Anisotropic two-mode Rabi model: lowest level of a sector

A doublet (σz = ±1, σ₊ = σ₋† = |↑⟩⟨↓|) couples to untruncated oscillators a and b. In units of a's quantum,
H = a†a + 2b†b + 0.25σz + 0.1(abσ₊ + a†b†σ₋) + 0.2(a†b†σ₊ + abσ₋).
Enclose the lowest energy E among the states that H connects to |0,1,↓⟩ (no quanta in a, one in b).

Bounds are rounded outwards (lower ones down, upper ones up). Gaps, misses and percentage errors come from the printed numbers.

abσ₊ annihilates |0,1,↓⟩, and a†b†σ₊ and a†b†σ₋ alternately generate |0,1,↓⟩, |1,2,↑⟩, |2,3,↓⟩, |3,4,↑⟩, |4,5,↓⟩, …. In this chain d(n) = ⟨n|H|n⟩ and β(n) = ⟨n−1|H|n⟩², counting sites from 0.
|2j,2j+1,↓⟩: d(2j) = 2j + 2(2j+1) − 0.25 = 6j + 1.75, β(2j) = 0.01(2j+1)(2j).
|2j+1,2j+2,↑⟩: d(2j+1) = (2j+1) + 2(2j+2) + 0.25 = 6j + 5.25, β(2j+1) = 0.04(2j+2)(2j+1).
Thus d = 1.75, 5.25, 7.75, 11.25, 13.75, 17.25, 19.75, 23.25, … and β = 0, 0.08, 0.06, 0.48, 0.2, 1.2, 0.42, 2.24, ….

For any weight q > 0, a link can lower the energy by at most qψ(n)² + (β/q)ψ(n−1)², by a completed square. So H ≥ diag R, with R(n) = d(n) − q(n) − β(n+1)/q(n+1) and q(0) = 0. The weights q(2j) = 1.6(2j+1) and q(2j+1) = 1.6(2j+2) give, for n ≥ 1,
R(2j) = 6j + 1.75 − 1.6(2j+1) − 0.025(2j+1) = 2.75j + 0.125,
R(2j+1) = 6j + 5.25 − 1.6(2j+2) − 0.00625(2j+2) = 2.7875j + 2.0375.
So R = 1.725, 2.0375, 2.875, 4.825, 5.625, … and E ≥ R(0) = 1.725.

Now keep sites 0 to 3 exact. Beyond site 3, R(n) ≥ R(4) = 5.625 ≥ x = 1.7271, so there the pivots of H − x, eliminated inwards by p(n) = d(n) − x − β(n+1)/p(n+1), are at least q(n). From q(4) = 8, rounding down:
p(3): 9.5229 − 0.2/8 → 9.4979
p(2): 6.0229 − 0.48/9.4979 → 5.9723
p(1): 3.5229 − 0.06/5.9723 → 3.5128
p(0): 0.0229 − 0.08/3.5128 → 0.0001
All are positive, so E ≥ 1.7271. The state ψ = (50, −4) has Σψ² = 2516 and Σdψ² = 4375 + 84 = 4459, and the links subtract 2(200√0.08) ≥ 113.13, so ⟨H⟩ ≤ (4459 − 113.13)/2516 ≤ 1.7273.

The coupling lowers the level by S = d(0) − E ≈ 0.0228. Each row is a separate certificate, whose pivots keep more digits than the worked ones.
last site kept | lower (pivots) | upper (chain cut there) | gap/S | time
1 | 1.727209 | 1.727291 | 0.0036 | 3 ms
2 | 1.72722541 | 1.72722622 | 3.6e-5 | 3 ms
3 | 1.7272256765 | 1.7272256780 | 6.6e-8 | 3 ms

The bound 1.725 misses by 9.8% of S, of which 91.0% is ⟨R⟩ − R(0) and 9.0% the dropped squares. Uncertified, ⟨a†a⟩ ≈ 0.00646, ⟨b†b⟩ ≈ 1.01 and ⟨σz⟩ ≈ −0.987.

Second-order perturbation theory about site 0 gives 1.75 − 0.08/3.5 ≈ 1.727142857, which is too low by 0.36% of S. Fourth order adds (0.08/3.5²)(0.08/3.5 − 0.06/6) ≈ 0.000083965, and the sum, 1.727226822, is too high by 0.0050% of S. Without the odd links (rotating-wave approximation) the lowest level is the unpaired |0,1,↓⟩, at 1.75, which is too high by 100% of S.

With the couplings scaled by λ, new round weights, and the miss and S taken from each row's upper bound:
λ | bound from the least R | E | its miss/S
0.25 | 1.748000 | [1.748571, 1.748572] | 40%
0.5 | 1.743750 | [1.744290, 1.744291] | 9.5%
1.5 | 1.69375 | [1.69898, 1.69899] | 10%
2 | 1.65000 | [1.65984, 1.65985] | 11%
3 | 1.5250 | [1.5503, 1.5504] | 13%